Casimir inequalities for the spin-½ Heisenberg ladder with unequal legs

Each cell n ∈ ℤ has spins aₙ and bₙ of length ½ (ħ = 1), and

H = Σₙ [4 aₙ·aₙ₊₁ + 2 bₙ·bₙ₊₁ + aₙ·bₙ].

Bound the ground-state energy per cell, e, in exact rationals by adding angular momenta.

Bounds and percentage ranges are rounded outwards (lower ends down, upper ends up). The gap and percentages come from the printed bounds.

Averaged over n, let x = ⟨aₙ·aₙ₊₁⟩, y = ⟨bₙ·bₙ₊₁⟩ and z = ⟨aₙ·bₙ⟩, so that e = 4x + 2y + z. A block here is two groups of spins, with one coupling inside each and one between them. The pairs in a group of total length A add up to [A(A + 1) − Σs(s + 1)]/2, and groups of lengths A ≥ B have a scalar product in [−B(A + 1), AB]. A block's lowest level is a linear inequality on the means, and a linear program combines these.

Single bonds give x ≥ −3/4, y ≥ −3/4 and z ≥ −3/4, so e ≥ −3 − 3/2 − 3/4 = −21/4 = −5.25.

Blocks of three spins:
- a₂·(a₁ + a₃) ≥ −½×(1 + 1), so x ≥ −1/2 (the last optimum had −3/4).
- b₂·(b₁ + b₃) ≥ −½×(1 + 1), so y ≥ −1/2 (was −3/4).
- b₂·(b₁ + a₂) ≥ −½×(1 + 1), so y + z ≥ −1 (was −3/2).
Then e = 4x + y + (y + z) ≥ −2 − 1/2 − 1 = −7/2 = −3.5. An optimal point is x = −1/2, y = −1/2, z = −1/2.

Blocks of four spins:
- b₂·(b₁ + a₂ + b₃) ≥ −½×(3/2 + 1), so 2y + z ≥ −5/4 (was −3/2).
Then e = 4x + (2y + z) ≥ −2 − 5/4 = −13/4 = −3.25. An optimal point is x = −1/2, y = −1/2, z = −1/4. Such blocks of five or six gain nothing in x, y and z alone.

All two-group blocks of up to six among seven consecutive spins (ordered a₁, b₁, a₂, …), with 10 unknowns, stay at −13/4.

From above, take products of blocks in which two groups at full length are coupled to their least total spin. The projection theorem gives the moments, and a bond between blocks has their product. Periods of 1, 2, 3 and 4 cells were searched.
- Single spins, repeated every two cells: point a₁, b₂ up and b₁, a₂ down. Then x = −1/4, y = −1/4 and z = −1/4, so e ≤ −7/4 = −1.75.
- Pairs, repeated every two cells: couple a₁ with a₂ to a singlet, so that ⟨a₁·a₂⟩ = −3/4; likewise b₁ with b₂. Then x = (−3/4 + 0)/2 = −3/8, y = (−3/4 + 0)/2 = −3/8 and z = 0, so e ≤ −9/4 = −2.25.
- Up to five spins: nothing lower was found.

Numerically, weighted clusters of 13 spins certify e ≥ −2.856 (1 s for the best cluster tried), and a matrix-product state of bond dimension 32 certifies e ≤ −2.782 (0.6 s). The gap between the rational bounds −13/4 and −9/4 is 1.00, about 36% of |e| ≈ 2.782. By the numerical bounds, the rational lower bound's own error is 39 to 47% of that gap.

The matrix-product state has x = −0.4286, y = −0.4272 and z = −0.2141 (uncertified). Its excess over −13/4 is the sum of each inequality's slack times its multiplier:

inequality | slack | multiplier | product
x ≥ −1/2 | 0.0714 | 4 | 0.2856
2y + z ≥ −5/4 | 0.1815 | 1 | 0.1815

These products, from the rounded means, add up to 0.4671.

With coupling J on the z bonds, e = 4x + 2y + Jz. Other blocks then matter too:
- a₂·(a₁ + b₂ + a₃) ≥ −½×(3/2 + 1), so 2x + z ≥ −5/4.

J | optimal x, y, z | e ≥
0 to 3 | −1/2, −1/2, −1/4 | −3 − (1/4)J
3 to 16 | −1/4, −1/4, −3/4 | −3/2 − (3/4)J